Density-matrix conditions for an open sawtooth chain of 4 triangles in the Hubbard model

The nine sites have one orbital each, and the 12 bonds are 1–2–3–4–5, 1–6, 2–6, 2–7, 3–7, 3–8, 4–8, 4–9 and 5–9. The Hamiltonian is H = −t Σ hᵢⱼ + U Σ nᵢ↑nᵢ↓, where hᵢⱼ = Σσ (c†ᵢσ cⱼσ + h.c.) hops along a bond. Here t = 1 and U = 8, so energies are in units of t.

We bound E₀, the lowest energy of this finite lattice model with 10 electrons and any spin, by minimizing ⟨H⟩ under conditions that every two-electron density matrix obeys. The dual solutions are verified in interval arithmetic.

Bounds are rounded outwards (lower ones down, upper ones up). Gaps, gains and their percentages come from the printed numbers.

The one-electron levels are −2.947, −2.170, −1.159, −0.311, 1 (twice), 1.286, 1.481 and 1.821, so 10 free electrons leave an open shell, with two in the two orbitals at 1. The best determinant found, with Sᶻ = 1, gives E₀ ≤ 4.269 and a Lanczos vector of spin 0 over 15,876 determinants gives E₀ ≤ 3.091, a correlation energy of 1.178.

Averaged over spin rotations and the eight permutations of the sites that preserve H, the one- and two-electron density matrices have 442 distinct entries, which fix ⟨H⟩ and are tied by ⟨Σnᵢ⟩ = 10 and ⟨c†c(Σnᵢ − 10)⟩ = 0. Condition D asks for ⟨A†A⟩ ≥ 0 for every combination A of products cc, which gives blocks of 45 singlet and 36 triplet pairs. Alone, it lets all 45 electron pairs take the ground state of two electrons with the one-body terms divided by 9. That energy is at least −0.5804 for a singlet and −0.5687 for a triplet, so E₀ ≥ 45×(−0.5804) = −26.1180. This puts 7.94 electrons in one orbital.

Q does the same for c†c†, and G for c†c less a constant, with 81 charge and 81 spin operators. T1 and T2 ask for ⟨A†A + AA†⟩ ≥ 0 with A made of ccc or of c†cc, in which three-electron terms cancel; T2 has 729 spin-½ and 324 spin-3/2 operators. Symmetry splits the blocks further.

conditions | largest block | seconds | E₀ ≥ | gap/correlation energy
DQ | 18 | 0.2 | −0.052 | 267%
DG | 27 | 0.5 | 0.512 | 219%
DQG | 27 | 0.5 | 1.883 | 103%
DQG + T1 | 70 | 1.5 | 2.354 | 63%
DQG + T2 terms within a bond | 31 | 0.5 | 2.165 | 79%
DQG + T2 terms on any two sites | 73 | 0.8 | 2.370 | 61%
DQG + T1 + T2 | 214 | 14 | 2.753 | 29%

The optima found violate the missing conditions by these lowest eigenvalues, for A with a unit vector of coefficients over distinct products of spin orbitals.

optimum | Q (singlet, triplet) | G (charge, spin) | T1 (spin ½, 3/2) | T2 (spin ½, 3/2)
D | −3.8, −3.8 | −14, −32 | −3.9, −3.9 | −32, −32
DQ | imposed | −0.38, −0.58 | −0.13, −0.11 | −0.59, −0.64
DG | −0.13, −0.052 | imposed | −0.14, −0.065 | −0.25, −0.12
DQG | imposed | imposed | −0.092, −0.055 | −0.12, −0.10
DQG + T1 | imposed | imposed | imposed | −0.049, −0.059

A most violated T2 operator at the DQG optimum has 0.3%, 41.8% and 57.9% of its weight on one, two and three sites. Of the 0.870 that T1 and T2 gain together, T1 alone brings 54% and T2 within bonds 32%. Taking one block out of DQG lowers its unrounded bound by 1.258 for Q's singlets, 0.395 for G's spin block, 0.143 for D's singlets, 0.050 for G's charge block and 0.047 for Q's triplets, and by under 0.001 for D's triplets. Some of the uncertified optimal moments compare with the symmetry-averaged trial state's as follows.

moment | DQ | DQG | all five | trial state
⟨n₁⟩ | 1.105 | 1.106 | 1.099 | 1.091
⟨n₂⟩ | 1.113 | 1.122 | 1.116 | 1.117
⟨n₃⟩ | 1.119 | 1.124 | 1.135 | 1.147
⟨n₇⟩ | 1.118 | 1.104 | 1.117 | 1.129
⟨n₁↑n₁↓⟩ | 0.112 | 0.118 | 0.114 | 0.101
⟨n₂↑n₂↓⟩ | 0.128 | 0.151 | 0.162 | 0.172
⟨n₃↑n₃↓⟩ | 0.133 | 0.153 | 0.180 | 0.201
⟨n₇↑n₇↓⟩ | 0.124 | 0.115 | 0.132 | 0.144
⟨h₁₂⟩ | 0.711 | 0.629 | 0.636 | 0.712
⟨h₁₆⟩ | 0.756 | 0.586 | 0.436 | 0.181
⟨h₂₃⟩ | 0.589 | 0.584 | 0.634 | 0.624
⟨h₂₇⟩ | 0.812 | 0.614 | 0.561 | 0.478
⟨h₃₇⟩ | 0.782 | 0.632 | 0.625 | 0.693
⟨S₁·S₂⟩ | −0.360 | −0.165 | −0.199 | −0.287
⟨S₁·S₆⟩ | −0.478 | −0.198 | −0.045 | 0.195
⟨S₂·S₃⟩ | −0.230 | −0.110 | −0.121 | −0.094
⟨S₂·S₇⟩ | −0.454 | −0.177 | −0.091 | 0.006
natural occupation 4 | 1.791 | 1.532 | 1.469 | 1.425
natural occupation 5 | 0.727 | 0.813 | 0.881 | 1.000
natural occupation 6 | 0.727 | 0.813 | 0.881 | 1.000
natural occupation 7 | 0.437 | 0.627 | 0.652 | 0.611

As the electron number N varies, the first three rungs give these lower bounds.

N | best determinant | trial spin | E₀ ≤ | DQ | DG | DQG | last gap/correlation energy
6 | −6.350 | 0 | −8.542 | −10.793 | −9.069 | −8.967 | 19%
7 | −5.680 | 1/2 | −7.734 | −10.736 | −8.665 | −8.485 | 37%
8 | −4.133 | 0 | −6.032 | −9.707 | −7.177 | −7.038 | 53%
9 | −2.019 | 1/2 | −2.905 | −6.551 | −4.078 | −3.858 | 108%
10 | 4.269 | 0 | 3.091 | −0.052 | 0.512 | 1.883 | 103%
11 | 10.756 | 1/2 | 9.800 | 7.969 | 6.170 | 9.134 | 70%
12 | 17.724 | 0 | 17.352 | 16.508 | 12.787 | 17.051 | 81%